Bounds on the torsion barrier of disulfane

HSSH is a chain H–S–S–H with dihedral angle τ (0° is cis), with its middle bond along z. The geometries, and the symmetries whose lowest states are wanted, are (each labelled in its own group):
τ | S–H | S–S | ∠HSS | state | configuration
0° | 1.35 Å | 2.17 Å | 96° | ¹A₁ in C₂v | 5a₁² 5b₂² 6a₁² 6b₂² 7a₁² 2b₁² 2a₂²
60° | 1.36 Å | 2.11 Å | 98° | ¹A in C₂ | 6a² 6b² 7a² 7b² 8a² 8b² 9a²
90° | 1.36 Å | 2.10 Å | 98° | ¹A in C₂ | 6a² 6b² 7a² 7b² 8a² 8b² 9a²
180° | 1.35 Å | 2.15 Å | 93° | ¹Ag in C₂h | 5ag² 5bu² 6bu² 6ag² 7ag² 2au² 2bg²

At each geometry Ĥ is the Coulomb Hamiltonian of 14 electrons (20 more are frozen) in 10 orbitals: the highest occupied orbitals of restricted Hartree–Fock in cc-pVTZ, and the virtual combinations that complete the STO-3G space by largest overlap. Its rounded integrals define a finite-basis problem, not the continuum one. Bound the energy differences, in mEh, from k Lanczos steps on each Hartree–Fock (HF) determinant. Bounds are rounded outwards. Widths are taken from the printed bounds; other table entries, intermediate steps and diagnostics use unrounded values.

As exceptions, Ritz differences, bounds on differences and percentages based on them come from bounds that are already rounded. The percentage after “at least” is rounded down.

Count each spectrum from its own HF energy (−796.260 Eh at 90°), so that the first Lanczos element is a₁ = 0. Later diagonal elements are a_k, and off-diagonal ones b_k. β is the second level rounded down, proved by an untimed Cholesky factorization of the whole matrix with its lowest state lifted. Percentages are the largest uncertified weights of excitations.
τ | HF energy | states | second level | β | largest part of b₁² | b₁ | a₂ | b₂
0° | 13.06497 | 1324 | 90% 6b₂ → 7b₂ | 322 | 18% 6a₁ 6b₂ → 8a₁ 8b₂ | 267.82 | 1398.77 | 511.17
60° | 3.04397 | 2500 | 90% 8b → 9b | 241 | 13% 7a 7b → 10a 10b | 267.32 | 1407.62 | 505.79
90° | 0 | 2500 | 92% 8b → 9b | 223 | 12% 7a 7b → 10a 10b | 267.19 | 1410.88 | 506.71
180° | 9.35149 | 1324 | 71% 2bg² → 7bu² | 377 | 12% 6bu 6ag → 8ag 8bu | 267.34 | 1405.84 | 511.82

The lowest Ritz value U is an upper bound, and Temple's U − σ²/(β − U) a lower one. Lehmann's, the best from the same moments, is the lowest level after adding the diagonal element that makes β an eigenvalue. Take k = 2. At 90°, U = 1410.88/2 − √(1410.88²/4 + 267.19²) ≈ −48.90, with the residual σ = 506.71×48.90/√(267.19² + 48.90²) = 91.22, so Temple gives −48.90 − 91.22²/271.90 ≈ −79.6. Lehmann's extra element is 223 + 506.71²/(1410.88 − 223 + 267.19²/223) = 393.3, which gives −76.0. At 0°, U = 1398.77/2 − √(1398.77²/4 + 267.82²) ≈ −49.53, with the residual σ = 511.17×49.53/√(267.82² + 49.53²) = 92.96, so Temple gives −49.53 − 92.96²/371.53 ≈ −72.8. Lehmann's extra element is 322 + 511.17²/(1398.77 − 322 + 267.82²/322) = 523.1, which gives −69.8.

To enclose the difference between 0° and 90° (uncertified, 11.91), start from that of the HF energies, add a bound on the first one's correlation energy, and subtract the opposite bound on the second's. The correlation energies shown use Lehmann's bound:
k | ms | correlation, 90° | correlation, 0° | Ritz difference (no bound) | Temple | Lehmann | width/difference
1 | 7 | [−320.2, 0] | [−222.8, 0] | 13.1 | [−209.8, 333.3] | [−209.8, 333.3] | 46
2 | 14 | [−76.0, −48.9] | [−69.8, −49.5] | 12.5 | [−10.9, 43.2] | [−7.9, 39.6] | 4.0
3 | 20 | [−57.9, −53.1] | [−57.9, −54.0] | 12.16 | [6.9, 18.3] | [8.2, 17.0] | 0.74
4 | 27 | [−55.1, −53.9] | [−55.99, −55.01] | 11.95 | [10.47, 13.56] | [10.97, 13.16] | 0.18
6 | 41 | [−54.279, −54.183] | [−55.409, −55.336] | 11.91 | [11.799, 12.062] | [11.838, 12.008] | 0.014
8 | 54 | [−54.220, −54.207] | [−55.371, −55.361] | 11.91 | [11.889, 11.935] | [11.900, 11.924] | 0.0020

Against the uncertified −54.21 and −55.367, the printed upper bounds at k = 4 are off by 0.31 and 0.357, which cancel to 0.047 in their difference. In the enclosure they add, along with Lehmann's 0.89 and 0.623, to 2.18 before its own rounding. The first row to prove that 0° lies above 90° is k = 3. Correlation within this space lowers the difference by at least 8.7%.

τ | largest weights (uncertified) | correlation, k = 8 | above 90° | kJ/mol | CCSD(T), kJ/mol
0° | 95% RHF and 1.3% 7a₁² → 7b₂² | [−55.371, −55.361] | [11.900, 11.924] | [31.24, 31.31] | 31.7
60° | 96% RHF | [−54.404, −54.391] | [2.846, 2.873] | [7.47, 7.55] | 7.7
90° | 96% RHF | [−54.220, −54.207] | 0 | 0 | 0
180° | 95% RHF | [−54.829, −54.822] | [8.729, 8.750] | [22.91, 22.98] | 22.4

No other symmetry of the same spin in this space falls below these bounds. So in this model any path from 90° through the 0° geometry climbs at least 31.24 kJ/mol; other paths are not bounded. The last column, uncertified, correlates the valence electrons in all of cc-pVTZ. It puts 0° 1.4% above the middle of its interval.